Effective mass along ∇x from the ground state's density, in a rhombohedral lattice with space group R32

In the infinite continuum, H = −∇² + (∇²√ρ)/√ρ has ground state √ρ, where

ρ = 1 − 0.2 C₁ + 0.35 C₂
C₁ = cos(x + z) + cos(y − z) + cos(x − y − z)
C₂ = sin(2x − y) − sin(x − 2y) − sin(x + y)

The coordinates are the phases of the reciprocal basis vectors, in which ∇² = ∂x² + ∂x∂y + ∂y² + 0.25∂z². For small k along ∇x the lowest band is φ|k|². Bound φ = m/m*, which is also a mean-field condensate's superfluid fraction at this density.

Bounds and percentage ranges are rounded outwards (lower limits down, upper ones up). Percentages come from the printed numbers.

For periodic u, the state √ρ exp(iκ(x + u)) has energy κ²J, where J = ⟨ρ|∇(x + u)|²⟩ is a mean over the cell. The best u is exact to order κ², so φ = min J. Subdividing the cell proves 0.05 ≤ ρ ≤ 1.95, so φ ≥ 0.05. By Cauchy–Schwarz, any conserved current also gives a lower bound. A uniform one gives φ ≥ 1/⟨1/ρ⟩ ≥ 0.61. At fixed x, ρ averages to 1, so no u(x) improves on φ ≤ 1.

Any u has a residual r = ∇·ρ∇(x + u), and correcting it would lower J by exactly ⟨r (−∇·ρ∇)⁻¹ r⟩. Replacing ρ there by its extremes puts the minimum between J − R/0.05 and J − R/1.95, where R = ⟨r (−∇²)⁻¹ r⟩. These 16 waves are needed, with −∇²f = tf:

wave | t | mean square
f₁ = sin(x + z) | 1.25 | 1/2
f₂ = sin(y − z) + sin(x − y − z) | 1.25 | 1
f₃ = cos(2x − y) − cos(x + y) | 3 | 1
f₄ = cos(y − z) − cos(x − y − z) | 1.25 | 1
f₅ = sin(x − 2z) | 2 | 1/2
f₆ = sin(y + 2z) + sin(x − y + 2z) | 2 | 1
f₇ = sin(2x − y) + sin(x + y) | 3 | 1
f₈ = cos(2y + z) − cos(2x − 2y + z) | 4.25 | 1
f₉ = sin(2x + 2z) | 5 | 1/2
f₁₀ = sin(2y − 2z) + sin(2x − 2y − 2z) | 5 | 1
f₁₁ = cos(3x − y + z) − cos(2x + y + z) | 7.25 | 1
f₁₂ = cos(3x − 2y − z) − cos(x + 2y − z) | 7.25 | 1
f₁₃ = cos(2x − 3y − z) − cos(x − 3y + z) | 7.25 | 1
f₁₄ = sin 3x | 9 | 1/2
f₁₅ = sin 3y + sin(3x − 3y) | 9 | 1
f₁₆ = sin(4x − 2y) + sin(2x + 2y) | 12 | 1

∇x·∇C₁ = −f₁ − 0.5 f₂ and ∇x·∇C₂ = 1.5 f₃. So u = 0 has r = 0.2 f₁ + 0.1 f₂ + 0.525 f₃ and R = 0.2²×(1/2)/1.25 + 0.1²×1/1.25 + 0.525²×1/3 ≈ 0.1159, giving −1.32 ≤ φ ≤ 0.95, which gains nothing from below. Next vary u in f₁, f₂ and f₃.

−∇·(C₁∇f₁) = (1/2) f₆ + (3/4) f₇ + (5/4) f₉
−∇·(C₂∇f₁) = (1/8) f₄ − (5/8) f₈ − (11/8) f₁₁
−∇·(C₁∇f₂) = f₅ − (1/2) f₆ + (3/4) f₇ + (5/4) f₁₀
−∇·(C₂∇f₂) = (1/8) f₄ − (5/8) f₈ − (11/8) f₁₂ + (11/8) f₁₃
−∇·(C₁∇f₃) = −(3/4) f₄ − (3/2) f₈ + (9/4) f₁₁ + (9/4) f₁₂
−∇·(C₂∇f₃) = (3/4) f₇ − (9/2) f₁₄ − (9/4) f₁₅ + 3 f₁₆

With coefficients c₁, c₂ and c₃, J = 1 − 0.2 c₁ − 0.2 c₂ − 1.05 c₃ + 0.625 c₁² + 1.25 c₂² + 3 c₃². Near its minimum, u = 0.16 f₁ + 0.08 f₂ + 0.18 f₃ has J ≈ 0.884 and
r = −0.015 f₃ − 0.0375 f₄ + 0.016 f₅ + 0.008 f₆ − 0.01125 f₇ − 0.0015 f₈ + 0.04 f₉ + 0.02 f₁₀ + 0.158 f₁₁ + 0.1195 f₁₂ − 0.0385 f₁₃ + 0.2835 f₁₄ + 0.14175 f₁₅ − 0.189 f₁₆.
Then R ≈ 0.0169 (its largest parts being 26% from f₁₄, 20% from f₁₁ and 18% from f₁₆), so 0.54 ≤ φ ≤ 0.88. The best u has the symmetry of ∇x·∇ρ, and all such waves up to a cutoff give:

symmetrized waves in u | J ≤ | φ ≥ | φ ≤ | width/(1 − φ) | time
9 with t ≤ 3 | 0.89 | 0.57 | 0.88 | 220% | 1 ms
24 with t ≤ 5.25 | 0.89 | 0.58 | 0.88 | 213% | 1 ms
55 with t ≤ 11 | 0.87 | 0.75 | 0.87 | 85% | 6 ms
138 with t ≤ 19.25 | 0.863 | 0.822 | 0.862 | 28% | 7 ms
309 with t ≤ 32 | 0.860 | 0.848 | 0.860 | 8.5% | 18 ms
439 with t ≤ 41.25 | 0.8594 | 0.8529 | 0.8592 | 4.5% | 39 ms

So 1.1638 ≤ m*/m ≤ 1.1725. The table's percentages take 1 − φ as 0.1408. Second order in ρ − 1 gives 1 − 0.1159, which is provably too high, by 17% to 22% of 1 − φ. Along ∇z, φ lies in [0.986, 0.987], so that direction is lighter.

Changing the modulation gives:

ρ | second order | certified φ
1 − 0.1 C₁ + 0.175 C₂ | 0.971 | [0.969, 0.970]
1 + 0.35 C₂ | 0.908 | [0.892, 0.894]
1 − 0.2 C₁ | 0.976 | [0.975, 0.976]